Sharing out the kinetic energy in BeHeH⁶⁺ as an uneven chain

Nuclei 1–3, of charges 2, 1, 4, are fixed on the z axis at 0, 0.6 and 1.5. An electron in ℝ³, at distances r₁, r₂, r₃ from them, has H = −½Δ − 2/r₁ − 1/r₂ − 4/r₃ in atomic units. How well do fragments of fewer than 3 nuclei bound its ground energy E from below?

Bounds are rounded outwards (lower ones down, upper ones up). Gaps, and the percentages of them closed, come from the printed bounds.

The point group is C∞v, and no two sites are equivalent. The distances are
site | to 1 | to 2 | to 3
1 | 0 | 0.6 | 1.5
2 | 0.6 | 0 | 0.9
3 | 1.5 | 0.9 | 0

If H is an average of Hamiltonians with charges on fewer sites, E is at least the average of their ground energies, since H's ground state is a trial state for each of these fragments. Single atoms do best with charge 7 each and the weights 2/7, 1/7 and 4/7, which gives E ≥ −24.5. For more sites, a search with linear programs picks weights, and charges in steps of 0.5. Pairs are certified in spheroidal coordinates.

With nearest-neighbour pairs:
−½Δ − 6/r₁ ≥ −18, weight 1/3
−½Δ − 1.5/r₂ − 6/r₃ (sites 0.9 apart) ≥ −19.68, weight 2/3
The charges add up: (1/3)(6) = 2 on {1}; (2/3)(1.5) = 1 on {2}; (2/3)(6) = 4 on {3}. So E ≥ −(1/3)(18) − (2/3)(19.68) ≥ −19.12.

With all pairs:
−½Δ − 3.5/r₁ − 4/r₃ (sites 1.5 apart) ≥ −10.38, weight 4/7
−½Δ − 2/r₂ − 4/r₃ (sites 0.9 apart) ≥ −10.30, weight 1/7
−½Δ − 2.5/r₂ − 4/r₃ ≥ −10.91, weight 2/7
The charges add up: (4/7)(3.5) = 2 on {1}; (1/7)(2) + (2/7)(2.5) = 1 on {2}; (4/7)(4) + (1/7)(4) + (2/7)(4) = 4 on {3}. So E ≥ −(4/7)(10.38) − (1/7)(10.30) − (2/7)(10.91) ≥ −10.52.

All 3 nuclei together, with 20 Sturmian shells each, give −10.507 ≤ E ≤ −10.474 in 0.6 s. Gaps are measured from −10.474.
fragments | site sets tried | lower | gap/(−E) | previous gap closed | added time
atoms | 3 | −24.5 | 134% | – | –
nearest-neighbour pairs | 2 | −19.12 | 83% | 38% | 0.5 s
all pairs | 3 | −10.52 | 0.44% | 99% | 0.4 s
About 14% of the last gap is slack in the fragments' own floors, judging by uncertified energies.

By weight, the chosen pairs are 1.24 apart, against 1.00 over all 3 pairs. Searching again without one pair takes −10.52 to −19.12 for {1,3} and −13.85 for {2,3}. The pair bound lets each fragment choose its own state, with these uncertified moments:
state | ⟨−½Δ⟩ | ⟨1/r⟩ at 1 | ⟨1/r⟩ at 2 | ⟨1/r⟩ at 3
{1,3}, charges 3.5, 4 | 7.82 | 0.715 | – | 3.92
{2,3}, charges 2, 4 | 7.84 | – | 1.20 | 3.93
{2,3}, charges 2.5, 4 | 7.69 | – | 1.27 | 3.86
all 3 | 7.9 | 0.695 | 1.18 | 3.95

The nuclei repel by at least 13.11, so the −19.12 from nearest-neighbour pairs, unlike the atoms' bound, puts this geometry above −8, the energy of Be³⁺ and 2 distant bare nuclei.